Cutting planes from counting electrons and coupling spins: 6 electrons in 6 orbitals of VS⁻ at 4.60 Å

VS⁻, with its nuclei 4.60 Å apart along z. We keep 6 electrons in 6 localized ROHF/def2-SVP orbitals of the triplet, and freeze the other 34. Filled in the mean field: 1 = dz²(V), 2 = σ(V–S). Half filled: 3 = dxy(V), 4 = dx²−y²(V). Empty: 5 = σ*(V–S), 6 = dyz(V).

H = Σ h_pq E_pq + ½ Σ (pq|rs)(E_pq E_rs − δ_qr E_ps), where E_pq = a_p†a_q + b_p†b_q, and a and b annihilate up and down electrons. Our bounds are for this finite model, defined by these rounded integrals, with h_pq = h_qp, (pq|rs) = (qp|rs) = (rs|pq) and all others zero. All energies are in millihartree.
h11 = −2362, h22 = −1076, h33 = −2398, h44 = −2398, h55 = −863, h66 = −2408, h12 = −118, h15 = −79, h25 = −269
(11|11) = 647, (11|22) = 221, (11|33) = 606, (11|44) = 606, (11|55) = 173, (11|66) = 631, (22|22) = 180, (22|33) = 219, (22|44) = 219, (22|55) = 198, (22|66) = 221, (33|33) = 677, (33|44) = 648, (33|55) = 171, (33|66) = 629, (44|44) = 677, (44|55) = 171, (44|66) = 629, (55|55) = 325, (55|66) = 173, (66|66) = 685
(12|12) = 8, (13|13) = 30, (14|14) = 30, (15|15) = 5, (16|16) = 17, (23|23) = 3, (24|24) = 3, (25|25) = 79, (26|26) = 4, (34|34) = 14, (35|35) = 2, (36|36) = 26, (45|45) = 2, (46|46) = 26, (56|56) = 3
(11|12) = 42, (11|15) = 29, (11|25) = 71, (22|12) = 6, (22|15) = 4, (22|25) = −7, (33|12) = 33, (33|15) = 22, (33|25) = 71, (44|12) = 33, (44|15) = 22, (44|25) = 71, (55|12) = 5, (55|15) = 2, (55|25) = −97, (66|12) = 40, (66|14) = 14, (66|15) = 28, (66|24) = −1, (66|25) = 71, (66|45) = −1
(12|15) = 6, (12|25) = 3, (13|35) = −1, (14|45) = −1, (15|25) = 3, (16|26) = 3, (16|46) = −6, (16|56) = 2, (23|35) = 3, (24|45) = 3, (26|46) = −3, (26|56) = 3, (46|56) = −2

How far can a lower bound on the energy E of the lowest triplet be raised by linear inequalities that can be derived by hand, with no new matrix conditions? The variational 2-RDM (two-electron reduced density matrix) lower bound, or bootstrap, is a semidefinite program. Its unknowns are the one- and two-body moments (expectation values), and it minimizes ⟨H⟩ under conditions that the true state meets. The moments that it finds, the minimizer, need not be those of any state. They can be taken real, and averaged over spin rotations and the changes of orbitals' signs that leave H unchanged. For an open shell, averaging over rotations makes the program smaller but the bound weaker. We start with the sum rules ⟨N⟩ = 6, ⟨E_pq N⟩ = 6⟨E_pq⟩ and ⟨S²⟩ = 2, and with ⟨O†O⟩ ≥ 0 for every O that removes two electrons (the P condition), adds two (Q) or moves one (G). At each step we try several further conditions, and keep the cheapest that gains at least two thirds as much as the best.

For orbital 1, say, α1 = a1†a1, β1 = b1†b1, n1 = E11, q1 = n1 − 1, S1 is its spin, and s1 projects on single occupation. A configuration lists the number of electrons in each orbital. The upper bound comes from a trial state, here the lowest triplet eigenvector, at −6211.639. Its main configurations, with their weights rounded down, are 111111 96.8%, 201111 1.3%, 211101 0.77%, 021111 0.77%, 011121 0.21%, 121101 0.03%. Numbers are computed in floating point unless they are called proved. Proved bounds are rounded outwards. Unproved energies and gains can be off by 1 in their last digit, as we round them so that they add up. Working uses the printed numbers, an expectation value given without working uses the unrounded moments, and a 0 may be a small number rounded.

Step 1. P, Q and G give −6240.714, which leaves a gap of 29.075. We show a few of the moments, rounded, in units of 10⁻³. We mostly pick ones that differ a lot from the trial state's, or that a test below depends on.
moment | meaning | trial state | minimizer
s2 | σ(V–S) singly occupied | 979 | 339
s5 | σ*(V–S) singly occupied | 990 | 644
q2q5 | excess electrons in σ(V–S) times excess electrons in σ*(V–S) | 0 | −409
q3q4 | excess electrons in dxy(V) times excess electrons in dx²−y²(V) | 0 | −94
S2·S3 | spin correlation of σ(V–S) and dxy(V) | −371 | 2
E41 | an electron from dz²(V) to dx²−y²(V) | 0 | −113
E52 | an electron from σ(V–S) to σ*(V–S) | −6 | 184
Against the trial state, the minimizer changes the terms of H that move no electrons by +54.07. Among the others, it saves most on moving an electron from σ(V–S) to σ*(V–S) (−62.65).

To find the numbered tests, we scan thousands of simple inequalities at the minimizer, and pick a few that it breaks, favouring short ones with a large estimated gain. For contrast, we sometimes add one that it meets.

(1) Let F be the part of H on dz²(V), dxy(V) and dx²−y²(V), with the mean field of electrons outside (1 in orbital 2, 1 in orbital 5, 1 in orbital 6), which makes h11 = −1352, h33 = −1394.5, h44 = −1394.5, h13 = 0, h14 = 17 and h34 = 0.
Diagonalizing it for each number of electrons and spin that can occur there, and rounding down to eighths, shows that F is at least: (0, 0) 0, (1, ½) −1400.5, (2, 0) −2139.75, (2, 1) −2181.5, (3, ½) −2303.5, (3, 3/2) −2355, (4, 0) −1824.5, (4, 1) −1855.875, (5, ½) −738.75, (6, 0) 1011.
With X = n1 + n3 + n4 − 3 and T = S1 + S3 + S4, it follows that F ≥ L = −2291.5 + 161 X + 305 X² − 17 T². This is a subsystem constraint.
As plain numbers, the minimizer has ⟨F⟩ = −2295.42, ⟨X⟩ = −0.3351, ⟨X²⟩ = 0.3361 and ⟨T²⟩ = 2.9502, so ⟨F − L⟩ = −2295.42 + 2291.5 − 161(−0.3351) − 305(0.3361) + 17(2.9502) ≈ −2.33, which is impossible. The trial state gives 0.75. Mixing in 2.33/3.08 ≈ 76% of the trial state would repair it, so alone it can close at most that much of the gap.

(2) X = q2 + q5, the electrons in σ(V–S) and σ*(V–S) less 2, takes integer values, so X² ≥ X.
⟨X⟩ = ⟨q2 + q5⟩ = 504 + (−116) = 388
⟨X²⟩ = ⟨2 − s2 − s5 + 2 q2q5⟩ = 2000 − 339 − 644 + 2(−409) = 199
⟨½X(X − 1)⟩ = ½(199) − ½(388) = −94.5, which is impossible. The trial state gives 21. So alone it can close at most 94.5/115.5 ≈ 82% of the gap.

(3) While σ*(V–S) holds one electron, the other orbitals have spin ½ or 3/2, to make 1 in all. Then S5·S = ½(S² + S5² − (S − S5)²) is 1 or −½. So S5·S ≥ −½ s5.
⟨S5·S⟩ = ⟨¾ s5 + S1·S5 + S2·S5 + S3·S5 + S4·S5 + S5·S6⟩ = ¾(644) + (−192) + 15 + (−445) + (−313) + (−291) = −743
⟨½ s5 + S5·S⟩ = ½(644) + (−743) = −421, which is impossible. The trial state gives 0.2.

A condition's cost is its number of Lagrange multipliers: one for an equation or inequality, and r(r + 1)/2 for each spin block with r rows, which makes 2034 for P, Q and G. Its gain is the rise in the bound when we add it and solve again.
condition | cost | gain
(1) alone | 1 | 0.537
(2) alone | 1 | 6.978
(3) alone | 1 | 1.646
(1), (2) and (3) | 3 | 8.622
(3) for every choice of orbitals | 6 | 3.294
(2) for every choice of orbitals | 15 | 6.978
We keep (2) alone, and the gap falls to 22.097.

Step 2.
moment | meaning | trial state | minimizer
s2 | σ(V–S) singly occupied | 979 | 497
s5 | σ*(V–S) singly occupied | 990 | 654
q2q5 | excess electrons in σ(V–S) times excess electrons in σ*(V–S) | 0 | −313
S2·S5 | spin correlation of σ(V–S) and σ*(V–S) | 242 | 26
E52 | an electron from σ(V–S) to σ*(V–S) | −6 | 76

(4) Let T = S2 + S5, the spin of σ(V–S) and σ*(V–S), and R = S − T. They must couple to spin 1, so T·S = ½(S² + T² − R²) is 0 if T² = 0, and otherwise has these ranges: T² = ¾, −½ to 1; T² = 2, −1 to 2. So 1 + 2 T² + 5 T·S ≥ 0.
⟨T²⟩ = ⟨¾ s2 + ¾ s5 + 2 S2·S5⟩ = ¾(497) + ¾(654) + 2(26) ≈ 915
⟨T·R⟩ = ⟨S1·S2 + S2·S3 + S2·S4 + S2·S6 + S1·S5 + S3·S5 + S4·S5 + S5·S6⟩ = −292 + (−58) + (−111) + (−323) + (−350) + (−399) + (−334) + (−173) = −2040
With T·S = T² + T·R, ⟨1 + 2 T² + 5 T·S⟩ = ⟨1 + 7 T² + 5 T·R⟩ = 1000 + 7(915) + 5(−2040) = −2795, which is impossible. The trial state gives 3.5.

(5) The spin of σ*(V–S) can't pair fully with dz²(V), dxy(V) and dx²−y²(V) at once. They have spin j ≤ 3/2, and its product with a spin ½ is at least −(j + 1)/2. So S5·(S1 + S3 + S4) ≥ −(5/4) s5.
⟨(5/4) s5 + S1·S5 + S3·S5 + S4·S5⟩ = (5/4)(654) + (−350) + (−399) + (−334) = −265.5, which is impossible. The trial state gives 127. So alone it can close at most 265.5/392.5 ≈ 68% of the gap.

(6) X = α1 + α2 + α5 − 1 takes integer values, so X(X − 1) ≥ 0.
⟨½X(X − 1)⟩ = ⟨1 − α1 − α2 − α5 + α1α2 + α1α5 + α2α5⟩ = 1000 − 476 − 671 − 440 + 198 + 68 + 236 = −85, which is impossible. The trial state gives 87. So alone it can close at most 85/172 ≈ 49% of the gap.

A triangle inequality says that the probabilities of an occupation pattern on three spin orbitals and of its opposite have a nonnegative sum.
condition | cost | gain
(4) alone | 1 | 3.751
(5) alone | 1 | 0.100
(6) alone | 1 | 1.719
(3) alone | 1 | 1.548
(4), (5) and (6) | 3 | 4.042
(3) for every choice of orbitals | 6 | 3.448
(4) for every choice of orbitals | 15 | 3.751
(6) for every choice of orbitals | 20 | 1.846
all triangle inequalities | 440 | 1.869
We keep (4) alone, and the gap falls to 18.346.

Step 3.
moment | meaning | trial state | minimizer
s1 | dz²(V) singly occupied | 969 | 722
q1q2 | excess electrons in dz²(V) times excess electrons in σ(V–S) | −21 | −163
S5·S6 | spin correlation of σ*(V–S) and dyz(V) | −369 | −76
E52 | an electron from σ(V–S) to σ*(V–S) | −6 | 99
E31² | a pair from dz²(V) to dxy(V) | 0 | −51

(7) X = q1 + q2 + q5, the electrons in dz²(V), σ(V–S) and σ*(V–S) less 3, takes integer values, so X² ≥ X.
⟨X⟩ = ⟨q1 + q2 + q5⟩ = −22 + 204 + (−13) = 169
⟨X²⟩ = ⟨3 − s1 − s2 − s5 + 2 q1q2 + 2 q1q5 + 2 q2q5⟩ = 3000 − 722 − 733 − 875 + 2(−163) + 2(−41) + 2(−100) = 62
⟨½X(X − 1)⟩ = ½(62) − ½(169) = −53.5, which is impossible. The trial state gives 0.1.

(8) Let T = S1 + S4 + S5, the spin of dz²(V), dx²−y²(V) and σ*(V–S), and X = s1 + s4 + s5 − 2. If all are singly occupied, X = 1 and a spin is left over, so T² ≥ ¾. Otherwise X ≤ 0. So T² ≥ ¾X.
⟨T² − ¾X⟩ = ⟨3/2 + 2 S1·S4 + 2 S1·S5 + 2 S4·S5⟩ = 1500 + 2(179) + 2(−417) + 2(−394) = 236, so it holds. The trial state gives 514.

(9) The spin of dxy(V) can couple to dz²(V) only while that holds one electron, and S1·S3 is −¾ in a singlet and ¼ in a triplet. So S1·S3 ≤ ¼ s1.
⟨¼ s1 − S1·S3⟩ = ¼(722) − 216 = −35.5, which is impossible. The trial state gives 0.3.

(10) An orbital that is empty or doubly occupied acts as a spin ½ (Anderson's pseudospin), which adding a pair flips. W = ¼[(n1 − 1)(n3 − 1) − (E13² + E31²)] is a product of the pseudospins of dz²(V) and dxy(V). It is ¼ or −¾ if neither is singly occupied, and otherwise 0. So W ≤ ¼(1 − s3).
⟨¼(1 − s3) − W⟩ = ⟨¼ − ¼ s3 − ¼ q1q3 + ½ E31²⟩ = 250 − ¼(950) − ¼(−5) + ½(−51) = −11.75, which is impossible. The trial state gives 0.

condition | cost | gain
(7) alone | 1 | 0.690
(9) alone | 1 | 0.283
(10) alone | 1 | 0.058
(3) for every choice of orbitals | 6 | 0.005
(7) for every choice of orbitals | 20 | 0.690
(8) for every choice of orbitals | 20 | 0.000
(9) for every choice of orbitals | 30 | 0.415
(10) for every choice of orbitals | 30 | 0.063
all triangle inequalities | 440 | 0.331
The last addition has cut the gain of (3) for every choice of orbitals from 3.448 to 0.005. We keep (7) alone, and the gap falls to 17.656.

Step 4.
moment | meaning | trial state | minimizer
s1 | dz²(V) singly occupied | 969 | 701
q3q4 | excess electrons in dxy(V) times excess electrons in dx²−y²(V) | 0 | −53
S2·S3 | spin correlation of σ(V–S) and dxy(V) | −371 | −117
S5·S6 | spin correlation of σ*(V–S) and dyz(V) | −369 | −57
E52 | an electron from σ(V–S) to σ*(V–S) | −6 | 86
Against the trial state, the minimizer changes the terms of H that move no electrons by +46.86. Among the others, it saves most on moving an electron from σ(V–S) to σ*(V–S) (−43.10).

(11) X = −q3 − q4, or 2 less the electrons in dxy(V) and dx²−y²(V), takes integer values, so X² ≥ X.
⟨X⟩ = ⟨−q3 − q4⟩ = −(−33) − (−82) = 115
⟨X²⟩ = ⟨2 − s3 − s4 + 2 q3q4⟩ = 2000 − 953 − 875 + 2(−53) = 66
⟨½X(X − 1)⟩ = ½(66) − ½(115) = −24.5, which is impossible. The trial state gives 0.1.

(12) The spin of dx²−y²(V) can couple to dz²(V) only while that holds one electron. So S1·S4 ≤ ¼ s1.
⟨¼ s1 − S1·S4⟩ = ¼(701) − 193 = −17.75, which is impossible. The trial state gives 0.4.

(13) W = S1·S5 − 3 S1·S3 vanishes unless dz²(V) has an unpaired electron. If only orbital 5 has one too, W ≥ −¾, and if only 3 has, W ≥ −¾. If both have, W is −½ in the quartet and ½ ± ½√13 in the doublets. So, rounding down, W ≥ −(11/8) s1.
⟨(11/8) s1 + S1·S5 − 3 S1·S3⟩ = (11/8)(701) + (−436) − 3(214) ≈ −114, which is impossible. The trial state gives 247. So alone it can close at most 114/361 ≈ 32% of the gap.

condition | cost | gain
(11) alone | 1 | 0.194
(12) alone | 1 | 0.046
(13) alone | 1 | 0.052
(11), (12) and (13) | 3 | 0.295
(11) for every choice of orbitals | 15 | 0.194
(12) for every choice of orbitals | 30 | 0.331
(9) for every choice of orbitals | 30 | 0.331
(13) for every choice of orbitals | 120 | 0.053
all triangle inequalities | 440 | 0.093
We keep (11), (12) and (13), and the gap falls to 17.361.

Step 5.
moment | meaning | trial state | minimizer
s6 | dyz(V) singly occupied | 1000 | 926
S2·S3 | spin correlation of σ(V–S) and dxy(V) | −371 | −147
S3·S6 | spin correlation of dxy(V) and dyz(V) | 250 | 238
S5·S6 | spin correlation of σ*(V–S) and dyz(V) | −369 | −140
E52 | an electron from σ(V–S) to σ*(V–S) | −6 | 84

(14) The spin of dxy(V) can couple to dyz(V) only while that holds one electron. So S3·S6 ≤ ¼ s6.
⟨¼ s6 − S3·S6⟩ = ¼(926) − 238 = −6.5, which is impossible. The trial state gives 0.1.

condition | cost | gain
(14) alone | 1 | 0.103
(14) for every choice of orbitals | 30 | 0.364
(9) for every choice of orbitals | 30 | 0.364
all triangle inequalities | 440 | 0.091
We keep (14) for every choice of orbitals, and the gap falls to 16.997.

Erdahl's T1 condition is ⟨O†O + OO†⟩ ≥ 0 for any sum O of products of three annihilators. The three-body terms cancel. T2 is like T1, but for products of a creator followed by two annihilators. T2′ extends T2 by letting each of its two squares add its own single annihilators, on any of the same orbitals, to O.
These five additions cost 36, and close 42% of the gap. Leaving out each addition in turn would lose 6.798, 3.391, 0.702, 0.328 and 0.364. For comparison, P, Q and G would leave 10.966 with all of T1 at a cost of 2695, or 14.116 with all of T2′ at a cost of 30201. On top of all of T2′, our inequalities would still gain 8.291, so it doesn't imply them all.

For the member of the multiplet with Sz = S, which S₊ annihilates, instead of the average over rotations, P, Q and G alone would cost 5772 and leave an energy gap of 16.965.

For the conditions that we kept, the Lagrange multipliers write H as a constant plus terms with nonnegative expectation values (a sum-of-squares certificate, too long to print). Rounding them and the trial state, checking in exact arithmetic and rounding the result outwards proves −6228.637 ≤ E ≤ −6211.639.
Evaluating the certificate in the trial state shows where the remaining gap is, rounded so as to add up: 0.695 in P, 0.670 in Q, 13.166 in G, 2.442 in (2), 0.008 in (4), 0.002 in (7), 0.003 in (11), (12) and (13) and 0.011 in (14) for every choice of orbitals.